Onsager's bound for 40 ions in a round harmonic trap

40 classical point ions move in three dimensions, each of charge q = 1. A pair at distance r has the energy qq′/r, and the trap gives each particle ρ²/2, where ρ is its distance from the centre. A charge 2 of the same sign is fixed at the centre. Enclose the lowest energy E₀.

Bounds are rounded outwards (lower ones down, upper ones up). Gaps come from the printed bounds.

Onsager's idea is to smear each charge over a ball of radius a. By Newton's theorem that can only lower the repulsions, and it adds the self-energy 3q²/(5a). The result is a charged fluid, whose energy is convex in its density, so it can't lie below the fluid's equilibrium.

The fluid. A layer that encloses the charge y balances at ρ³ = y, and adds (3/2)(y²)^(1/3) per unit charge, whose integral is 0.9(y⁵)^(1/3). Here y runs from 2 to 42, so ρ runs from 1.2599 to 3.476 and the energy is 453.87.

Smearing also raises a particle's trap energy by (3/10)qa². The two costs are least at a³ = q, when the ball has the fluid's density, and then total 0.9q²/a. So a = 1, and with the unrounded a each particle costs 0.9. Subtracting 36.00 gives E₀ ≥ 417.87.

The best of 300 numerical descents gives 417.87 ≤ E₀ ≤ 419.03. Its particles lie at these ρ:
fluid | crystal | 2a | median distance to the nearest particle
1.26–3.48 | 6 at 1.61–1.64, 34 at 2.62–2.93 | 2.00 | 1.57

Overlapping balls account for 12.9% of the gap (uncertified, from unrounded values): 114 pairs within 2.00, the closest at 1.47. The rest is the smeared crystal's energy above the fluid's. Relative to the correlation energy, 34.84, by which the crystal undercuts the 453.87 of the fluid, the gap is 3.3%. Other shapes, each at its best size, do no better:
smearing | lower bound | gap
hollow spheres | 416.07 | 8.5%
Gaussian clouds | 416.65 | 6.8%

By the virial theorem the trap holds a third of E₀, so in any ground state its energy is between 139.29 and 139.68, and the root-mean-square ρ between 2.6390 and 2.6428.